A particle in a polyomino of 22 squares

· · · A · ·
B C D E F G
H I J K L M
N O P Q R ·
· S T U V ·

A to V are unit squares. Bound the lowest eigenvalue λ of the continuum −∇² in the lettered region, with ψ = 0 on its walls. Then bound the probabilities of some well-occupied squares.

Bounds, including those on probabilities, are rounded outwards (lower ones down, upper ones up). Gaps and the probabilities' ranges come from the printed bounds.

Enlarging the region lowers λ, so the enclosing 6×5 box gives λ ≥ π²(1/36 + 1/25) ≥ 0.6689. Rounding it into a disc of the same area 22 also lowers it (Faber–Krahn), so λ ≥ 2.4048²π/22 ≥ 0.8258. Along a wall-to-wall chord of length ℓ, the kinetic energy is at least π²/ℓ² per unit probability. Summed over the axis-parallel chords through a point, 1/ℓ² is 1/36 + 1/25 = 61/900 in E and K; 1/25 + 1/25 = 2/25 in Q; 1/36 + 1/16 = 13/144 in C, D, F, I, J and L; 1/25 + 1/16 = 41/400 in O, P, R and U; 1/16 + 1/16 = 1/8 in S, T and V; 1/36 + 1/9 = 5/36 in B and H; and no less in A, G, M and N. So λ ≥ 61π²/900 ≥ 0.6689.

The inscribed 4×4 rectangle CDEFIJKLOPQRSTUV gives λ ≤ π²/8 ≤ 1.234. A better trial state mixes the normalized ground states of three rectangles, each extended by zero: u₁ on CDEFIJKLOPQRSTUV (4×4, level 1.234), u₂ on BCDEFHIJKLNOPQR (5×3, level 1.492) and u₃ on BCDEFGHIJKLM (6×2, level 2.742). Where they overlap, (∫uᵢuⱼ, ∫∇uᵢ·∇uⱼ) is (0.828, 0.839) for u₁u₂; (0.561, 0.501) for u₁u₃; (0.770, 1.06) for u₂u₃. These are rounded to the safe side, and ψ = 10u₁ + 4u₂ + u₃ has ∫ψ² ≥ 200.62 and ∫|∇ψ|² ≤ 235.634, so λ ≤ 1.175.

Hersch's method gives each shared edge its own number p, and adds p∫ψ² over that edge to the energy on one side and −p∫ψ² on the other, which changes nothing in total. Each square then separates into intervals with these Robin coefficients at their ends (∞ at walls), and λ is at least the lowest square's level. The table gives each interval's two coefficients and its ground state, with rounded constants and coordinates measured within the square, and adds up the exact levels, each rounded down.

square | x ends: ground state | y ends: ground state | level ≥
A | (∞, ∞): sin(πx) | (−2.99, ∞): sinh(2.97(1−y)) | 9.869 − 8.848 = 1.021
B | (∞, −0.91): sin(0.515x) | (−0.74, ∞): sin(0.861(1−y)) | 0.265 + 0.740 = 1.005
C | (0.91, −0.3): sin(0.528x + 0.53) | (−0.75, ∞): sin(0.845(1−y)) | 0.279 + 0.713 = 0.992
D | (0.3, −0.15): cos(0.316x − 0.76) | (−0.68, ∞): sin(0.949(1−y)) | 0.099 + 0.900 = 0.999
E | (0.15, 0.67): cos(0.846x − 0.18) | (−0.62, 2.99): sin(0.535(1−y) + 0.18) | 0.715 + 0.285 = 1.000
F | (−0.67, 1.01): sinh(0.550(1−x) + 0.61) | (−0.52, ∞): sin(1.14(1−y)) | −0.304 + 1.309 = 1.005
G | (−1.01, ∞): sinh(0.173(1−x)) | (−0.63, ∞): sin(1.02(1−y)) | −0.031 + 1.031 = 1.000
H | (∞, −0.93): sin(0.455x) | (0.17, 0.74): cos(0.886y − 0.19) | 0.207 + 0.784 = 0.991
I | (0.93, −0.33): sin(0.494x + 0.49) | (0.13, 0.75): cos(0.864y − 0.15) | 0.243 + 0.746 = 0.989
J | (0.33, 0.07): cos(0.610x − 0.50) | (0.06, 0.68): cos(0.788y − 0.076) | 0.372 + 0.620 = 0.992
K | (−0.07, 0.56): cos(0.621x + 0.11) | (0.08, 0.62): cos(0.776y − 0.10) | 0.386 + 0.602 = 0.988
L | (−0.56, 1.74): sin(0.384(1−x) + 0.22) | (0.39, 0.52): cos(0.918y − 0.40) | 0.147 + 0.841 = 0.988
M | (−1.74, ∞): sinh(1.61(1−x)) | (∞, 0.63): sin(1.89y) | −2.577 + 3.580 = 1.003
N | (∞, −1.35): sinh(1.06x) | (∞, −0.17): sin(1.45y) | −1.127 + 2.115 = 0.988
O | (1.35, −0.38): sin(0.586x + 0.41) | (1.17, −0.13): cos(0.807y − 0.97) | 0.343 + 0.651 = 0.994
P | (0.38, 0.09): cos(0.659x − 0.52) | (0.82, −0.06): cos(0.750y − 0.83) | 0.434 + 0.562 = 0.996
Q | (−0.09, 0.68): cos(0.663x + 0.13) | (0.84, −0.08): cos(0.741y − 0.85) | 0.439 + 0.548 = 0.987
R | (−0.68, ∞): sin(0.949(1−x)) | (0.83, −0.39): sin(0.318y + 0.37) | 0.900 + 0.101 = 1.001
S | (∞, −0.43): sin(1.24x) | (∞, −1.17): sinh(0.726y) | 1.527 − 0.528 = 0.999
T | (0.43, 0.09): cos(0.688x − 0.56) | (∞, −0.82): sin(0.722y) | 0.473 + 0.520 = 0.993
U | (−0.09, 0.82): cos(0.724x + 0.12) | (∞, −0.84): sin(0.682y) | 0.524 + 0.464 = 0.988
V | (−0.82, ∞): sin(0.722(1−x)) | (∞, −0.83): sin(0.702y) | 0.520 + 0.492 = 1.012

Hence λ ≥ 0.987, set by Q. Subdividing tightens this. Each row below uses the optimal p on its grid for the lower bound, and Rayleigh–Ritz with piecewise biquadratic functions for the upper one. Graded parts grow as 1:3:5:… from both ends.

parts per side | numbers p | functions | lower | upper | gap/upper | time
1 | 33 | 67 | 0.993 | 1.030 | 3.6% | 7 ms
2 equal | 154 | 309 | 1.005 | 1.026 | 2.0% | 20 ms
4 equal | 660 | 1321 | 1.0145 | 1.0241 | 0.94% | 50 ms
8 equal | 2728 | 5457 | 1.0191 | 1.0235 | 0.43% | 0.2 s
8 graded | 2728 | 5457 | 1.0209 | 1.0231 | 0.22% | 0.2 s
16 graded | 11088 | 22177 | 1.02237 | 1.02299 | 0.061% | 1.1 s

The certificate's 0.987 closes 82% of the gap between Faber–Krahn's 0.8258 and the upper bound 1.02299.

Add a potential ±v where the ground state has probability P. As a trial state it gives λ(±v) ≤ λ ± vP, so with λ ≤ 1.02299, Hersch's lower bounds on λ(+v) and λ(−v) confine P.

place | v | λ(+v) ≥ | λ(−v) ≥ | proved range of P | best trial state
J | 0.2 | 1.05349 | 0.98881 | 15.2% to 17.1% | 16.2%
P | 0.2 | 1.05004 | 0.99221 | 13.5% to 15.4% | 14.5%
K | 0.2 | 1.04859 | 0.99350 | 12.8% to 14.8% | 13.8%
Q | 0.2 | 1.04513 | 0.99710 | 11.0% to 13.0% | 12.0%